Three qubits on a chain with XY exchange, and one mode with transverse coupling

With Pauli matrices X, Y, Z and an untruncated oscillator a, in units of a's quantum,
H = 0.25(Z₁ + Z₂ + Z₃) − 0.25(X₁X₂ + Y₁Y₂ + X₂X₃ + Y₂Y₃) + a†a + (X₁ + X₂ + X₃)(a + a†).
Bound the ground energy E from below, by sums of squares and by constraints on the ground state's moments.

Bounds are rounded outwards (lower ones down, upper ones up). Gaps and percentages come from the printed numbers, unless stated otherwise.

H is real and commutes with Z₁Z₂Z₃(−1)^(a†a) and the relabelling (3 → 1, 1 → 3). A Ritz state with up to 40 quanta gives E ≤ −9.5203995, which is S ≈ 8.56 below the uncoupled level at −0.957. Dropping the square A†A with A = X₁ + X₂ + X₃ + a leaves −3 + 0.25(Z₁ + Z₂ + Z₃) − 2.25(X₁X₂ + X₂X₃) − 0.25(Y₁Y₂ + Y₂Y₃) − 2X₁X₃, so E ≥ −9.5637, a gap of 0.0051 S.

Any other squares A†A may be dropped too, if what remains acts on the qubits alone. Letting A combine a, a† and qubit operators of the same symmetry gives −9.5251, closing 89% of that gap. Further terms in A, the best pair first, with the runners-up in brackets:
X₁X₃a and X₁X₃a†: −9.52096, 99% closed (in their place, the pair with Z₁Z₂Z₃a would reach about −9.52213 and that with Y₁Z₂Y₃a −9.52214).

Allowing every A that is linear in the oscillator is the same as minimizing ⟨H⟩ over moments of degree 2 with all ⟨A†A⟩ ≥ 0, and gives −9.52072. An eigenstate also has ⟨[H, O]⟩ = 0, which that optimum violates. Of the most violated cases, these four gain most, with shares from unrounded bounds:
[H, Z₁X₂a] = −Z₁ − iY₁X₂ − Z₁X₂X₃ + 0.5iY₁a − Z₁X₂a + 0.5iZ₁Y₂a + 0.5iZ₁Z₂Y₃a − 2i(Y₁X₂a² + Y₁X₂a†a) has the mean −0.077. Imposed alone, it closes 56% of what is left.
[H, X₁Z₃a] = −Z₃ − iX₁Y₃ − X₁X₂Z₃ − X₁Z₃a + 0.5iY₁Z₃a + 0.5i(X₁X₂Y₃a − X₁Y₂X₃a + Z₁Y₂Z₃a) − 2i(X₁Y₃a² + X₁Y₃a†a) has the mean −0.075. Imposed alone, it closes 55% of what is left.
[H, X₁Y₂Y₃a] = −Y₂Y₃ + i(X₁Y₂Z₃ + X₁Z₂Y₃) + 0.5i(Z₁Y₃a − Z₂Y₃a) − 0.5i(X₁X₂Y₃a + X₁Y₂X₃a − Y₁Y₂Y₃a) − X₁Y₂Y₃a + 2i(X₁Y₂Z₃a² + X₁Y₂Z₃a†a + X₁Z₂Y₃a² + X₁Z₂Y₃a†a) has the mean 0.078. Imposed alone, it closes 42% of what is left.
[H, X₁Z₂Z₃a] = −Z₂Z₃ − i(X₁Y₂Z₃ + X₁Z₂Y₃) + 0.5iY₂Z₃a − X₁Z₂Z₃a + 0.5iY₁Z₂Z₃a − 2i(X₁Y₂Z₃a² + X₁Y₂Z₃a†a + X₁Z₂Y₃a² + X₁Z₂Y₃a†a) has the mean −0.074. Imposed alone, it closes 40% of what is left.
A ground state has ⟨O†[H, O]⟩ ≥ 0 as well, since O cannot lower its energy. One case limits the fourth moment:
O = a²: ⟨2(X₁a†²a + X₂a†²a + X₃a†²a) + 2a†²a²⟩ ≤ 0.

In the table O runs over the products whose commutator fits the degree, and ⟨Oᵢ†[H, Oⱼ]⟩ is a positive matrix. A row keeps the bound from a subset of its constraints if that came out higher.
constraints | moments | lower bound | gap/S | time
degree 2: squares | 67 | −9.52072 | 3.7e-5 | 20 ms
and [H, O] | 67 | −9.520412 | 1.5e-6 | 20 ms
and O†[H, O] | 67 | −9.520412* | 1.5e-6 | 0.1 s
degree 4: squares alone | 161 | −9.52072 | 3.7e-5 | 0.1 s
and O†[H, O] for O = a² | 161 | −9.520464 | 7.5e-6 | 0.1 s
and [H, O] | 161 | −9.5204014 | 2.2e-7 | 0.1 s
and O†[H, O] | 161 | −9.5204014* | 2.2e-7 | 2 s
*Proved, but the solver was too inaccurate to tell whether these constraints give more.
Squares of degree 4 alone gain nothing, as their quartic terms cannot cancel. The solver's residuals are bounded with the ground state's ‖aᵏψ‖ ≤ 3ᵏ, which follows from taking those powers for O. Maximizing ⟨H⟩ under the last row's constraints gives E ≤ −9.52005 with no trial state.

With ⟨H⟩ held below the Ritz bound, the sixth row encloses these moments of the equal mixture of ground states:
moment | first row's optimum (uncertified) | proved
⟨Z₁⟩ | −0.042 | [−0.0410, −0.0409]
⟨Z₂⟩ | −0.038 | [−0.0393, −0.0392]
⟨X₁X₂⟩ | 0.998 | [0.9980, 0.9981]
⟨Y₁Y₂⟩ | 0.022 | [0.0209, 0.0210]
⟨X₁a⟩ | −2.993 | [−2.9936, −2.9934]
⟨X₂a⟩ | −2.993 | [−2.9931, −2.9930]
⟨a²⟩ | 8.979 | [8.9798, 8.9801]
⟨a†a⟩ | 8.979 | [8.9792, 8.9797]